Bounds on BH₃⁶⁺ (triangle with a tail, R = 1.25 bohr) carried over from other molecules

Two electrons move in the continuum around fixed nuclei: H(1), H(2) and H(3) form an equilateral triangle of side R, and B is a distance R beyond H(3), on the line from the triangle's centre, where R = 1.25. In atomic units Ĥ = h₁ + h₂ + 1/r₁₂, with h = −∇²/2 − 1/r_H(1) − 1/r_H(2) − 1/r_H(3) − 5/r_B. Energies omit the nuclear repulsion, 3·1/1.25 + 5/1.25 + 2·5/2.415 ≈ 10.541. The point group is C2v, with H(1) at (0, 0.63, −1.59), H(2) at (0, −0.63, −1.59), H(3) at (0, 0, −0.51) and B at (0, 0, 0.74). How well do certified results for other charges and sizes bound the energy E of its lowest singlet and triplet, with no new integral?

Bounds are rounded outwards (lower ones down, upper ones up), with L/κ and its weighted sum rounded down and the cost of missing charge up. Percentages come from the printed numbers.

Let another molecule have the certified lower bound L, and fit on some of these centres when enlarged κ times. Scaling gives κT − ΣZ/r + 1/r₁₂ ≥ L/κ with its charges Z, where T is the kinetic energy. Averaging over equivalent placings shares those charges out. From a library of solved molecules of comparable charge and size, a linear program picks some, with weights w that use no more repulsion than Ĥ has (Σw ≤ 1), and leave a share t = 1 − Σwκ ≥ 0 of T. If charges totalling z are missing once w is rounded down, they and tT are bounded like a hydrogenic atom, which costs z²/t for singlets and 5z²/(8t) for triplets. Then E is at least Σ wL/κ less that cost. Each row names a molecule, its charges and the centres that it is put on, and κ is the first two centres' distance here over that in the molecule (rounded up if irrational). The linear program is run with molecules of up to two, three and then four centres, and a run is left out if it closes under a tenth of the remaining gap to the direct upper bound below.

singlets of diatomics | L | κ | Z at H(1) | Z at H(3) | Z at B | L/κ | w
BeLi⁵⁺ (4, 3) on B, H(1) | −16.063 | 2.414815/2.5 ≈ 0.96593 | 1.5 | 0 | 4 | −16.630 | 0.172
BHe⁵⁺ (5, 2) on B, H(3) | −25.252 | 1.25/1.25 = 1 | 0 | 2 | 5 | −25.252 | 0.251
BLi⁶⁺ (5, 3) on B, H(1) | −24.434 | 2.414815/2.5 ≈ 0.96593 | 1.5 | 0 | 5 | −25.296 | 0.491
NC¹¹⁺ (7, 6) on B, H(3) | −56.939 | 1.25/1 = 1.25 | 0 | 6 | 7 | −45.552 | 0.082
OBe¹⁰⁺ (8, 4) on B, H(1) | −65.566 | 2.414815/1.25 ≈ 1.93186 | 2 | 0 | 8 | −33.940 | 0.002
weighted sum |  | 0.99777531 | 0.9985 | 0.994 | 4.988 | −25.4221 | 0.998

With z = 2·0.0015 + 0.006 + 0.012 and t = 0.00222469, E ≥ −25.4221 − 0.1983 = −25.6204. From above, the library's best singlet trial function for this shape, that of BeH₃⁵⁺ (1, 1, 1, 4) on H(1), H(2), H(3), B, with κ = 1, has T ≤ 13.567, 1/r₁₂ ≤ 2.177 and Σ1/r ≥ 0.839 at H(1)/H(2), 1.645 at H(3) and 7.340 at B, so E ≤ 13.567 + (2.177 − 2·0.839 − 1.645 − 5·7.340) ≤ −24.279.

triplets of diatomics | L | κ | Z at H(1) | Z at H(3) | Z at B | L/κ | w
BeLi⁵⁺ (4, 3) on B, H(3) | −17.246 | 1.25/1.25 = 1 | 0 | 3 | 4 | −17.246 | 0.08
BHe⁵⁺ (5, 2) on B, H(3) | −19.284 | 1.25/1.25 = 1 | 0 | 2 | 5 | −19.284 | 0.08
BLi⁶⁺ (5, 3) on B, H(3) | −23.838 | 1.25/1 = 1.25 | 0 | 3 | 5 | −19.071 | 0.09
BLi⁶⁺ (5, 3) on B, H(1) | −19.815 | 2.414815/2.5 ≈ 0.96593 | 1.5 | 0 | 5 | −20.514 | 2/3
CBe⁸⁺ (6, 4) on B, H(3) | −33.279 | 1.25/1.25 = 1 | 0 | 4 | 6 | −33.279 | 0.08
weighted sum |  | 37367/37500 | 1 | 0.99 | 299/60 | −20.9772 | 299/300

With z = 0.01 + 1/60 and t = 133/37500, E ≥ −20.9772 − 0.1254 = −21.1026.

triplets of up to four centres | L | κ | Z at H(1) | Z at H(3) | Z at B | L/κ | w
BLi⁶⁺ (5, 3) on B, H(1) | −19.815 | 2.414815/2.5 ≈ 0.96593 | 1.5 | 0 | 5 | −20.514 | 0.365
NLi⁸⁺ (7, 3) on B, H(3) | −36.547 | 1.25/1.25 = 1 | 0 | 3 | 7 | −36.547 | 0.189
FLi¹⁰⁺ (9, 3) on B, H(1) | −55.059 | 2.414815/1.25 ≈ 1.93186 | 1.5 | 0 | 9 | −28.501 | 0.013
BeH₃⁵⁺ (1, 1, 1, 4) on H(1), H(2), H(3), B | −13.583 | 1.25/1.25 = 1 | 1 | 1 | 4 | −13.583 | 0.432
weighted sum |  | 0.99867863 | 0.999 | 0.999 | 4.993 | −20.6334 | 0.999

With z = 2·0.001 + 0.001 + 0.007 and t = 0.00132137, E ≥ −20.6334 − 0.0473 = −20.6807. From above, the library's best triplet trial function for this shape, that of BeH₃⁵⁺ (1, 1, 1, 4) on H(1), H(2), H(3), B, with κ = 1, has T ≤ 9.600, 1/r₁₂ ≤ 0.673 and Σ1/r ≥ 1.322 at H(1)/H(2), 2.288 at H(3) and 4.730 at B, so E ≤ 9.600 + (0.673 − 2·1.322 − 2.288 − 5·4.730) ≤ −18.309.

Solving this system directly shows the losses. In brackets is each bound's distance from the direct upper bound, relative to the ionization energy (the ion's ground energy, from a separate trial function, less this level's upper bound: −14.132 + 25.297 = 11.165 for ¹A₁, −14.132 + 18.893 = 4.761 for ³A₁):

spin | direct enclosure | direct, without electron repulsion | carried lower bounds | carried upper bound
singlet | [−25.2979257, −25.2979120] | −28.326 (27%) | −25.6204 (2.9%) | −24.279 (9.1%)
triplet | [−18.894226, −18.893901] | −19.814 (19%) | −21.1026 (46%), −20.6807 (38%) | −18.309 (12%)

The carried bounds alone put the triplet at least 3.5983 above the singlet.